A screened interlayer exciton

For layers 0.25 apart with screening length r₀ = 1, the attraction is modelled as v = ∫₀^∞ e^(−t) dt/√(r² + 0.0625 + t²). In excitonic units the relative motion in the continuum plane has H = −½∇² + V, with V = −v. Enclose E, the lowest level with angular momentum m = 0.

Bounds are rounded outwards (lower ones down, upper ones up), and coefficients so as to lower each tangent and raise the parabola. Gaps and percentages come from the printed numbers.

Near 0, v ≈ 1.712, and far out v ≈ 1/r − (33/32)/r³. Since V ≥ −1/r, the Coulomb level with no nodes, n = 1/2, gives E ≥ −1²/(2·0.5²) = −2. V is convex in 1/r, so it lies above its tangent at r = 0.67, −0.406 − 0.364/r. Hence E ≥ −0.406 − 0.364²/(2·0.5²) ≥ −0.671. V is concave in r², so it lies below the parabola −0.728 + 0.07994r² that touches at r = 1.6. Its frequency is ω = √0.15988, so E ≤ −0.728 + ω ≤ −0.328.

The positive function ψ = (r + 0.57)^(0.57) exp(−r) has
  Hψ/ψ = V − 0.5 + 1.07/(r + 0.57) + 0.12255/(r + 0.57)².
Interval arithmetic shows that this exceeds −0.509 everywhere, so by Barta's theorem E does too.
Some values, each from the unrounded v:
r | r·v | V | tangent | parabola | Hψ/ψ
0.04 | 0.0681 | −1.70 | −9.51 | −0.728 | −0.118
0.1 | 0.165 | −1.65 | −4.05 | −0.727 | −0.281
0.3 | 0.409 | −1.36 | −1.62 | −0.721 | −0.471
0.7 | 0.648 | −0.925 | −0.926 | −0.689 | −0.507
1 | 0.738 | −0.738 | −0.770 | −0.648 | −0.507
2 | 0.875 | −0.438 | −0.588 | −0.408 | −0.503
3 | 0.928 | −0.309 | −0.527 | −0.00854 | −0.500
7 | 0.982 | −0.140 | −0.458 | 3.19 | −0.497

Temple's E ≥ ⟨H⟩ − variance/(ρ − ⟨H⟩) needs a floor ρ under all but one level of m = 0. The tangent at r = 2.9, with n = 3/2, gives −0.0373 − 0.8161²/(2·1.5²) ≥ −0.1854. That is used as ρ. The trial φ = (1 + 1.2r)exp(−1.2r) has Hφ = (1.44 − 0.864r)exp(−1.2r) + Vφ, so ⟨H⟩ ≈ 0.2400 − 0.7363 = −0.4963, the first term being kinetic, with variance 7.93e-4. Subtracting 7.93e-4/0.311 gives E ≥ −0.4989.

Lehmann's and Ritz's bounds from (1 + αr)exp(−αr), with a geometric sequence of α chosen afresh in each row. The moments (uncertified) are Ritz's, and the variance is that of the mixture with the highest Temple bound. Gaps are relative to the binding at the best upper bound.
functions | first α | ratio | ⟨r⟩ | ⟨v⟩ | variance | lower | upper | gap/binding | seconds, given the α
1 | 1.2 | – | 1.30 | 0.736 | 7.9e-4 | −0.4989 | −0.4962 | 0.0054 | 0.05
2 | 1 | 1.5 | 1.39 | 0.712 | 1.1e-4 | −0.49794 | −0.49759 | 7.0e-4 | 0.02
3 | 1 | 1.5 | 1.38 | 0.712 | 8.9e-5 | −0.49790 | −0.49760 | 6.0e-4 | 0.02
5 | 1 | 1.5 | 1.38 | 0.713 | 4.7e-6 | −0.497628 | −0.497616 | 2.4e-5 | 0.03
8 | 1 | 1.3 | 1.38 | 0.713 | 6.4e-8 | −0.49762000 | −0.49761983 | 3.4e-7 | 0.04

So −0.49762000 ≤ E ≤ −0.49761983. Half of the variance comes from r < 2.3 with one function, and from r < 0.74 with 8. Relative to the binding energy, the earlier lower bounds fall short of the best upper one by 302% (Coulomb), 35% (tangent) and 2.3% (Barta).

Varying r₀:
r₀ | tangent | parabola | lower | upper
0.35 | −1.015 | −0.423 | −0.71889 | −0.71888
0.7 | −0.79 | −0.365 | −0.57588 | −0.57587
1 | −0.671 | −0.328 | −0.49762 | −0.49761
1.4 | −0.565 | −0.29 | −0.42575 | −0.42574
2.8 | −0.3777 | −0.2137 | −0.29408 | −0.29407